Anticommutation bounds for the Ising–Dzyaloshinskii–Moriya model on an 8-site fragment of the simple cubic lattice

With Pauli matrices X, Y, Z on 8 sites, H is the sum of
2ZᵢZⱼ + XᵢYⱼ − YᵢXⱼ on i–j = 1–2, 1–4, 2–7, 3–4, 3–6, 4–5, 4–7, 5–8, 6–7, 7–8
Bound its lowest eigenvalue E₀.

Bounds, including those on the stars' eigenvalues, are rounded outwards (lower ones down, upper ones up). Percentages come from the printed bounds.

The 30 terms alone give E₀ ≥ −10×2 − 20×1 = −40. If strings P anticommute in pairs, (Σ cP)² = Σ c². Split H into such groups, and add up their minima:
  2Z₁Z₂ + X₂Y₇ ≥ −√5
  X₁Y₂ + 2Z₂Z₇ ≥ −√5
  −Y₁X₂ + X₁Y₄ ≥ −√2
  2Z₁Z₄ + X₃Y₄ + X₄Y₇ ≥ −√6
  −Y₁X₄ + 2Z₄Z₅ − Y₄X₇ ≥ −√6
  −Y₂X₇ + 2Z₆Z₇ − Y₇X₈ ≥ −√6
  2Z₃Z₄ − Y₃X₆ ≥ −√5
  −Y₃X₄ + X₃Y₆ ≥ −√2
  2Z₃Z₆ − Y₆X₇ ≥ −√5
  X₄Y₅ + X₅Y₈ ≥ −√2
  −Y₄X₅ + 2Z₅Z₈ ≥ −√5
  2Z₄Z₇ + X₆Y₇ + X₇Y₈ ≥ −√6
  −Y₅X₈ + 2Z₇Z₈ ≥ −√5
So E₀ ≥ −6×√5 − 3×√2 − 4×√6 ≥ −27.458.

Halving some terms between two groups does better:
  2Z₁Z₂ − Y₂X₇ ≥ −√5
  X₁Y₂ + Z₁Z₄ ≥ −√2
  −Y₁X₂ + Z₁Z₄ ≥ −√2
  X₁Y₄ − Y₃X₄ + Z₄Z₇ ≥ −√3
  −Y₁X₄ − Y₄X₅ + Z₄Z₇ ≥ −√3
  2Z₂Z₇ − Y₆X₇ − Y₇X₈ ≥ −√6
  0.5X₂Y₇ − 0.5Y₄X₇ + Z₇Z₈ ≥ −√1.5
  0.5X₂Y₇ + Z₆Z₇ + 0.5X₇Y₈ ≥ −√1.5
  Z₃Z₄ − Y₃X₆ ≥ −√2
  Z₃Z₄ + 0.5X₄Y₅ − 0.5Y₄X₇ ≥ −√1.5
  X₃Y₄ + Z₄Z₅ + X₄Y₇ ≥ −√3
  2Z₃Z₆ + X₆Y₇ ≥ −√5
  X₃Y₆ + Z₆Z₇ ≥ −√2
  Z₄Z₅ − Y₅X₈ ≥ −√2
  0.5X₄Y₅ + Z₅Z₈ ≥ −√1.25
  Z₅Z₈ + 0.5X₇Y₈ ≥ −√1.25
  X₅Y₈ + Z₇Z₈ ≥ −√2
So E₀ ≥ −2×√5 − 6×√2 − 3×√3 − √6 − 3×√1.5 − 2×√1.25 ≥ −26.514.

Or split H into stars, each with half of each of one site's bonds. Their lowest eigenvalues are at least −2.733 for {1,2,3,5,6,8} and −4.606 for {4,7}, so E₀ ≥ −25.61.

From above, take a stabilizer state with Z₁Z₂ = Z₁Z₄ = Z₂Z₇ = Z₃Z₄ = Z₃Z₆ = Z₄Z₅ = Z₅Z₈ = −1. Then Z₄Z₇ = Z₁Z₂·Z₁Z₄·Z₂Z₇ = −1, Z₆Z₇ = Z₁Z₂·Z₁Z₄·Z₂Z₇·Z₃Z₄·Z₃Z₆ = −1 and Z₇Z₈ = Z₁Z₂·Z₁Z₄·Z₂Z₇·Z₄Z₅·Z₅Z₈ = −1. The other 20 terms average 0, as each anticommutes with one of these (X₁Y₂ with Z₁Z₄, Y₁X₂ with Z₁Z₄, X₁Y₄ with Z₁Z₂, Y₁X₄ with Z₁Z₂, X₂Y₇ with Z₁Z₂, Y₂X₇ with Z₁Z₂, X₃Y₄ with Z₁Z₄, Y₃X₄ with Z₁Z₄, …). So E₀ ≤ −10×2 = −20.

Diagonalization certifies −23.68957 ≤ E₀ ≤ −23.68956. Relative to that upper bound, the groups are 12% off, the stars 8.1% and the stabilizer state 16%. A moment bound minimizes ⟨H⟩ requiring only ⟨O†O⟩ ≥ 0, for O in the span of 1 and:
  the 24 single Paulis (54 moments after symmetry): no gain over −40
  the 30 terms, knowing only which anticommute (Lovász): E₀ ≥ −25.582, 8.0% off
  the terms, with their true products (171 moments): E₀ ≥ −24.821, 4.8% off
  + all strings on a site or bond (321 moments): E₀ ≥ −24.099, 1.7% off
  + products of touching terms (1158 moments, 2 s): E₀ ≥ −23.68958, <0.001% off
  + products of any two terms (2739 moments, 29 s): E₀ ≥ −23.68958, <0.001% off

Uncertified means of each type of term:
term | Lovász | last relaxation | a ground state
ZZ | −0.790 | −0.797 | −0.797
XY | −0.490 | −0.387 | −0.387
YX | 0.490 | 0.387 | 0.387